Sums of squares for a spin-½ chain with XIZ, YYX and ZXX terms

Each site n ∈ ℤ has a spin ½, with Pauli matrices Xₙ, Yₙ, Zₙ, and

H = Σₙ [−XₙZₙ₊₂ + 1.5 YₙYₙ₊₁Xₙ₊₂ − ZₙXₙ₊₁Xₙ₊₂].

Bound the ground-state energy per site, e, by writing H as a constant plus squares.

Bounds are rounded outwards (lower ones down, upper ones up), but values after ≈ are rounded to the nearest. Gaps come from the printed numbers.

Term by term, e ≥ −3.5. Anticommuting terms do better, with a term shared among its translates where that helps: (−X₁Z₃ + 0.75Y₂Y₃X₄ + 0.75Y₃Y₄X₅)² = 2.125 and (−(1/3)Z₁X₂X₃ − (1/3)Z₂X₃X₄ − (1/3)Z₃X₄X₅)² = 1/3, so e ≥ −√2.125 − √(1/3) ≥ −2.036.

A square A†A has a nonnegative mean, and a Pauli string's lies in [−1, 1]. Write ≃ for equality once summed over translates.
A = 2 + X₂X₃ + Y₁Y₂X₃ − Z₂X₃X₄ − Z₃X₄X₅ has A†A = 8 + 4X₂X₃ + 4Y₁Y₂X₃ − 4Z₂X₃X₄ − 4Z₃X₄X₅ ≃ 8 + 4X₁X₂ + 4Y₁Y₂X₃ − 8Z₁X₂X₃.
B = 6 − X₂X₃ − 4X₂Z₄ + 3Y₁Y₂X₃ + 2Y₃Y₄X₅ − 2Z₃X₄X₅ has B†B = 70 − 12X₂X₃ − 48X₂Z₄ + 36Y₁Y₂X₃ + 24Y₃Y₄X₅ − 24Z₃X₄X₅ ≃ 70 − 12X₁X₂ − 48X₁Z₃ + 60Y₁Y₂X₃ − 24Z₁X₂X₃.
The summand of H is then ≃ (1/16) A†A + (1/48) B†B − 47/24, so e ≥ −47/24 ≈ −1.9583.

Matrix-product states of bond dimension χ give e ≤ −1.332 (χ = 2), −1.487 (χ = 4), −1.519 (χ = 8), −1.528 (χ = 16) and −1.530 (χ = 32). From its unrounded means, the best has ⟨A†A⟩ = 2.038 and ⟨B†B⟩ = 14.43. With their weights these contribute 0.127 + 0.301 = 0.428, which up to rounding is its excess over −47/24. The best product state found has −0.876, which puts the correlation energy at about 0.654. Gaps to −1.530 below are fractions of that.

A semidefinite program finds the best squares built from all strings, of limited length, in a window of sites, with leftover terms of H bounded by their size:

most factors | most sites spanned | window | strings | e ≥ | gap | time
1 | 1 | 4 | 13 | −3.5 | 301% | 0.01 s
1 | 1 | 12 | 37 | −3.5 | 301% | 0.03 s
2 | 2 | 4 | 40 | −2.287 | 116% | 0.03 s
2 | 2 | 10 | 112 | −2.125 | 91% | 0.4 s
2 | 3 | 6 | 100 | −1.853 | 49% | 0.2 s
3 | 3 | 4 | 112 | −1.939 | 63% | 0.2 s
3 | 3 | 6 | 208 | −1.699 | 26% | 3 s
2 | 3 | 10 | 184 | −1.823 | 45% | 3 s

So −1.699 ≤ e ≤ −1.530. The lower bound comes from the row (3, 3, 6), by a separate certificate that is not printed. The row (2, 3, 6) falls from −1.853 to −1.970 when the squares may not use Yₙ anywhere, −1.947 without YₙXₙ₊₁, −1.929 without ZₙXₙ₊₁, −1.929 without XₙXₙ₊₂, −1.917 without Xₙ, −1.904 without YₙXₙ₊₂, −1.894 without ZₙZₙ₊₂ and −1.889 without ZₙYₙ₊₁. Other strings, which it uses no more than these, were not tested.

uncertified mean | best row's optimum | trial state
XₙZₙ₊₂ | 0.522 | 0.464
YₙYₙ₊₁Xₙ₊₂ | −0.475 | −0.424
ZₙXₙ₊₁Xₙ₊₂ | 0.464 | 0.431
XₙXₙ₊₁ | −0.171 | −0.205